From DQ towards DQG, one inequality at a time: formamidine (H₂NCHNH) with its N1–C–N2–H4 dihedral at 30°, (6e, 6o)

The model geometry is C1, with these bond lengths in Å: C–N1 1.36; C–N2 1.26; N1–H1 1.01; N1–H2 1.00; C–H3 1.09; N2–H4 1.02. Angles: N2–C–N1 128°, H3–C–N1 114°, H1–N1–C 119°, H2–N1–C 121°, H4–N2–C 114°. Dihedrals: N2–C–N1–H1 −8°, H2–N1–C–N2 −172°, H4–N2–C–N1 2°, H3–C–N1–H1 174°. From there the two halves turn rigidly about C–N2, until the dihedral N1–C–N2–H4 is 30°. H is the Coulomb Hamiltonian of 6 electrons in the 6 natural orbitals of a singlet CASSCF/cc-pVDZ solution, with 9 inner orbitals kept full. This finite model is defined by its integrals in double precision, and its lower bounds say nothing about the continuum.

Orbitals (main atomic weights):
1: σ(C–N2); N2 2p 54%, C 2p 28%
2: σ(N2–H4); N2 2p 53%, H4 1s 37%
3: π(C–N2); N2 2p 63%, C 2p 31%
4: π*(C–N2); C 2p 51%, N2 2p 33%
5: σ*(N2–H4); H4 1s 46%, N2 2p 23%
6: σ*(C–N2); N2 2p 34%, C 2s 24%, C 2p 22%

The determinant Φ with occupations |222000⟩ lies at −149.0788 hartree. E is H's lowest singlet eigenvalue, in millihartree (mEh) from there, and −E will be called the correlation energy. Starting from the DQ lower bound, how much does each short violated inequality of type G buy?

Energy bounds are rounded outwards (lower ones down, upper ones up). The gaps and percentages that follow come from the printed numbers.

⟨H⟩ is linear in the one- and two-electron density matrices (the moments), so its minimum under conditions that every state obeys is a lower bound, here certified in interval arithmetic. The minimizing moments are called the optimum. With annihilators a, occupations n = a†a and their total N, ⟨B†B⟩ ≥ 0 for any linear combination B of monomials aa (D), a†a† (Q) or a†a (G). The moments are spin-invariant, and obey the sum rules ⟨X(N − 6)⟩ = ⟨XS_z⟩ = 0 for X = 1 or a†a.

Full CI (175 singlet functions) gives a state Ψ with the leading weights |222000⟩ 0.954, |220200⟩ 0.019, |121101⟩ 0.0068, |202020⟩ 0.0054, |211110⟩ 0.0024, |022002⟩ 0.0021 and occupations 1.981, 1.978, 1.947, 0.053, 0.021, 0.019. Ψ proves E ≤ −87.19 and is numerically exact, so a lower bound's gap to that is its own slack. DQ gives E ≥ −414.4, a gap of 375% of the correlation energy, and DQG gives E ≥ −91.28 (4.7%, in 0.2 s). Each step below finds a few monomials that expose a violation in the last optimum, imposes the condition on all their combinations (a small block of its matrix), and minimizes again. Progress is given as a share of the way from DQ to DQG. Moments are uncertified, and those of the DQ optimum include the occupations 1.866, 1.866, 1.866, 0.134, 0.134, 0.134.

Step 1. The optimum violates G on orbitals 1 [σ(C–N2)], 3 [π(C–N2)], 4 [π*(C–N2)] and 6 [σ*(C–N2)]. Take B₁ = a†₄↓a₃↓, B₂ = a†₃↑a₄↑ and B₃ = a†₁↑a₆↑.
rounded mean of | Ψ | DQ
B₁†B₁ = n₃↓(1−n₄↓) = n₃↓ − n₃↓n₄↓ | 0.973 | 0.933
B₂†B₂ = (1−n₃↑)n₄↑ = n₄↑ − n₃↑n₄↑ | 0.025 | 0.067
B₃†B₃ = (1−n₁↑)n₆↑ = n₆↑ − n₁↑n₆↑ | 0.007 | 0.067
B₁†B₂ = a†₃↓a₄↓a†₃↑a₄↑ = a†₃↑a†₃↓a₄↓a₄↑ | −0.138 | −0.260
B₁†B₃ = a†₃↓a₄↓a†₁↑a₆↑ = −a†₁↑a†₃↓a₆↑a₄↓ | −0.047 | −0.214
B₂†B₃ = a†₄↑a₃↑a†₁↑a₆↑ = −a†₁↑a†₄↑a₆↑a₃↑ | 0.010 | 0.000
For B = B₁ + 2B₂ + 2B₃, the last column gives ⟨B†B⟩ = 0.933 + 4×0.067 + 4×0.067 − 4×0.260 − 4×0.214 + 8×0.000 = −0.427, against 0.441 in Ψ. Then E ≥ −397.2, up by 17.2, and 5.3% of the way.

Step 2. The optimum violates G on orbitals 1 [σ(C–N2)], 2 [σ(N2–H4)], 3 [π(C–N2)], 4 [π*(C–N2)], 5 [σ*(N2–H4)] and 6 [σ*(C–N2)]. Take B₁ = a†₅↑a₂↑, B₂ = a†₃↓a₄↓ and B₃ = a†₁↑a₆↑.
rounded mean of | Ψ | after step 1
B₁†B₁ = n₂↑(1−n₅↑) = n₂↑ − n₂↑n₅↑ | 0.987 | 0.932
B₂†B₂ = (1−n₃↓)n₄↓ = n₄↓ − n₃↓n₄↓ | 0.025 | 0.067
B₃†B₃ = (1−n₁↑)n₆↑ = n₆↑ − n₁↑n₆↑ | 0.007 | 0.067
B₁†B₂ = a†₂↑a₅↑a†₃↓a₄↓ = −a†₂↑a†₃↓a₅↑a₄↓ | −0.029 | −0.252
B₁†B₃ = a†₂↑a₅↑a†₁↑a₆↑ = −a†₁↑a†₂↑a₆↑a₅↑ | −0.016 | −0.250
B₂†B₃ = a†₄↓a₃↓a†₁↑a₆↑ = −a†₁↑a†₄↓a₆↑a₃↓ | 0.007 | −0.009
For B = B₁ + 2B₂ + 2B₃, the last column gives ⟨B†B⟩ = 0.932 + 4×0.067 + 4×0.067 − 4×0.252 − 4×0.250 − 8×0.009 = −0.612, against 0.991 in Ψ. Then E ≥ −373.7, up by 23.5, and 13% of the way.

Step 3. The optimum violates G on orbitals 2 [σ(N2–H4)], 3 [π(C–N2)], 4 [π*(C–N2)] and 5 [σ*(N2–H4)]. Take B₁ = a†₂↑a₃↑ and B₂ = a†₅↓a₄↓.
rounded mean of | Ψ | after step 2
B₁†B₁ = (1−n₂↑)n₃↑ = n₃↑ − n₂↑n₃↑ | 0.010 | 0.002
B₂†B₂ = n₄↓(1−n₅↓) = n₄↓ − n₄↓n₅↓ | 0.026 | 0.001
B₁†B₂ = a†₃↑a₂↑a†₅↓a₄↓ = a†₃↑a†₅↓a₄↓a₂↑ | −0.003 | −0.026
In the last column the cross term's size exceeds the Cauchy–Schwarz limit √(0.002×0.001) = 0.001. For B = B₁ + B₂, ⟨B†B⟩ = 0.002 + 0.001 − 2×0.026 = −0.049, against 0.030 in Ψ. Then E ≥ −372.6, up by 1.1, and 13% of the way.

Step 4. The optimum violates G on orbitals 1 [σ(C–N2)], 2 [σ(N2–H4)], 3 [π(C–N2)], 4 [π*(C–N2)], 5 [σ*(N2–H4)] and 6 [σ*(C–N2)]. Take B₁ = a†₄↓a₃↓, B₂ = a†₆↑a₂↑ and B₃ = a†₁↑a₅↑.
rounded mean of | Ψ | after step 3
B₁†B₁ = n₃↓(1−n₄↓) = n₃↓ − n₃↓n₄↓ | 0.973 | 0.932
B₂†B₂ = n₂↑(1−n₆↑) = n₂↑ − n₂↑n₆↑ | 0.982 | 0.917
B₃†B₃ = (1−n₁↑)n₅↑ = n₅↑ − n₁↑n₅↑ | 0.002 | 0.044
B₁†B₂ = a†₃↓a₄↓a†₆↑a₂↑ = −a†₃↓a†₆↑a₄↓a₂↑ | −0.004 | 0.006
B₁†B₃ = a†₃↓a₄↓a†₁↑a₅↑ = −a†₁↑a†₃↓a₅↑a₄↓ | −0.023 | −0.190
B₂†B₃ = a†₂↑a₆↑a†₁↑a₅↑ = a†₁↑a†₂↑a₆↑a₅↑ | 0.016 | 0.197
For B = B₁ − B₂ + 4B₃, the last column gives ⟨B†B⟩ = 0.932 + 0.917 + 16×0.044 − 2×0.006 − 8×0.190 − 8×0.197 = −0.555, against 1.683 in Ψ. Then E ≥ −363.6, up by 9.0, and 16% of the way.

Step 5. The optimum violates G on orbitals 2 [σ(N2–H4)], 3 [π(C–N2)], 4 [π*(C–N2)] and 5 [σ*(N2–H4)]. Take B₁ = a†₃↑a₂↓ and B₂ = a†₄↑a₅↓.
rounded mean of | Ψ | after step 4
B₁†B₁ = n₂↓(1−n₃↑) = n₂↓ − n₂↓n₃↑ | 0.024 | 0.004
B₂†B₂ = (1−n₄↑)n₅↓ = n₅↓ − n₄↑n₅↓ | 0.009 | 0.004
B₁†B₂ = a†₂↓a₃↑a†₄↑a₅↓ = a†₂↓a†₄↑a₅↓a₃↑ | −0.005 | 0.015
In the last column the cross term's size exceeds the Cauchy–Schwarz limit √(0.004×0.004) = 0.004. For B = B₁ − B₂, ⟨B†B⟩ = 0.004 + 0.004 − 2×0.015 = −0.022, against 0.043 in Ψ. Then E ≥ −362.6, up by 1.0, and 16% of the way.

Step 6. The optimum violates G on orbitals 2 [σ(N2–H4)], 3 [π(C–N2)], 4 [π*(C–N2)] and 5 [σ*(N2–H4)]. Take B₁ = a†₄↑a₃↑, B₂ = a†₃↓a₄↓ and B₃ = a†₂↑a₅↑.
rounded mean of | Ψ | after step 5
B₁†B₁ = n₃↑(1−n₄↑) = n₃↑ − n₃↑n₄↑ | 0.973 | 0.934
B₂†B₂ = (1−n₃↓)n₄↓ = n₄↓ − n₃↓n₄↓ | 0.025 | 0.066
B₃†B₃ = (1−n₂↑)n₅↑ = n₅↑ − n₂↑n₅↑ | 0.008 | 0.057
B₁†B₂ = a†₃↑a₄↑a†₃↓a₄↓ = a†₃↑a†₃↓a₄↓a₄↑ | −0.138 | −0.180
B₁†B₃ = a†₃↑a₄↑a†₂↑a₅↑ = −a†₂↑a†₃↑a₅↑a₄↑ | −0.015 | −0.180
B₂†B₃ = a†₄↓a₃↓a†₂↑a₅↑ = −a†₂↑a†₄↓a₅↑a₃↓ | 0.005 | −0.008
For B = B₁ + 3B₂ + 3B₃, the last column gives ⟨B†B⟩ = 0.934 + 9×0.066 + 9×0.057 − 6×0.180 − 6×0.180 − 18×0.008 = −0.263, against 0.442 in Ψ. Then E ≥ −360.8, up by 1.8, and 17% of the way.

Step 7. The optimum violates G on orbitals 4 [π*(C–N2)] and 6 [σ*(C–N2)]. For B = a†₄↑a₆↓, B†B = (1−n₄↑)n₆↓ = n₆↓ − n₄↑n₆↓ has the mean 0.006 in Ψ, but −0.007 in that optimum. Then E ≥ −360.2, up by 0.6, and 17% of the way.

Step 8. The optimum violates G on orbitals 1 [σ(C–N2)] and 3 [π(C–N2)]. Take B₁ = a†₁↑a₃↑ and B₂ = a†₁↓a₃↓.
rounded mean of | Ψ | after step 7
B₁†B₁ = (1−n₁↑)n₃↑ = n₃↑ − n₁↑n₃↑ | 0.008 | −0.001
B₂†B₂ = (1−n₁↓)n₃↓ = n₃↓ − n₁↓n₃↓ | 0.008 | −0.001
B₁†B₂ = a†₃↑a₁↑a†₁↓a₃↓ = −a†₁↓a†₃↑a₃↓a₁↑ | 0.002 | −0.005
The last column's −0.001 for B₁ is already impossible, and the cross term makes it worse. For B = B₁ + B₂, ⟨B†B⟩ = −0.001 − 0.001 − 2×0.005 = −0.012, against 0.020 in Ψ. Then E ≥ −360.0, up by 0.2, and 17% of the way.

Step 9. The optimum violates G on orbitals 4 [π*(C–N2)] and 6 [σ*(C–N2)]. Take B₁ = a†₆↑a₄↓ and B₂ = a†₄↑a₆↓.
rounded mean of | Ψ | after step 8
B₁†B₁ = n₄↓(1−n₆↑) = n₄↓ − n₄↓n₆↑ | 0.023 | 0.001
B₂†B₂ = (1−n₄↑)n₆↓ = n₆↓ − n₄↑n₆↓ | 0.006 | 0.000
B₁†B₂ = a†₄↓a₆↑a†₄↑a₆↓ = −a†₄↑a†₄↓a₆↓a₆↑ | −0.002 | −0.005
In the last column B₂ has a mean square of about zero, which by Cauchy–Schwarz leaves no room for such a cross term. For B = B₁ + B₂, ⟨B†B⟩ = 0.001 + 0.000 − 2×0.005 = −0.009, against 0.025 in Ψ. Then E ≥ −359.9, up by 0.1, and 17% of the way.

Step 10. The optimum violates G on orbitals 1 [σ(C–N2)], 3 [π(C–N2)], 4 [π*(C–N2)] and 6 [σ*(C–N2)]. Take B₁ = a†₄↑a₃↑, B₂ = a†₄↓a₃↓ and B₃ = a†₁↑a₆↑.
rounded mean of | Ψ | after step 9
B₁†B₁ = n₃↑(1−n₄↑) = n₃↑ − n₃↑n₄↑ | 0.973 | 0.937
B₂†B₂ = n₃↓(1−n₄↓) = n₃↓ − n₃↓n₄↓ | 0.973 | 0.937
B₃†B₃ = (1−n₁↑)n₆↑ = n₆↑ − n₁↑n₆↑ | 0.007 | 0.061
B₁†B₂ = a†₃↑a₄↑a†₄↓a₃↓ = −a†₃↑a†₄↓a₄↑a₃↓ | 0.005 | 0.001
B₁†B₃ = a†₃↑a₄↑a†₁↑a₆↑ = −a†₁↑a†₃↑a₆↑a₄↑ | −0.030 | −0.180
B₂†B₃ = a†₃↓a₄↓a†₁↑a₆↑ = −a†₁↑a†₃↓a₆↑a₄↓ | −0.047 | −0.183
For B = B₁ + B₂ + 5B₃, the last column gives ⟨B†B⟩ = 0.937 + 0.937 + 25×0.061 + 2×0.001 − 10×0.180 − 10×0.183 = −0.229, against 1.361 in Ψ. Then E ≥ −359.0, up by 0.9, and 17% of the way.

Some later steps, taken in the same way:
step | type | the block's lowest eigenvalue | E ≥ | of the way | gap over −E
15 | G | −0.0027 | −357.9 | 17% | 310%
20 | G | −0.0023 | −357.3 | 18% | 310%
30 | G | −0.0012 | −356.0 | 18% | 308%
40 | G | −0.00036 | −355.6 | 18% | 308%

At step 10, withdrawing the block of step 1, 2, 3, 4, 5, 6, 7, 8, 9 or 10 would cost 3.5, 10.4, under 0.1, 9.1, 0.1, 2.4, under 0.1, 0.4, 0.1 or 0.9 mEh. After step 40, the whole matrix still has an eigenvalue of −0.66 in G.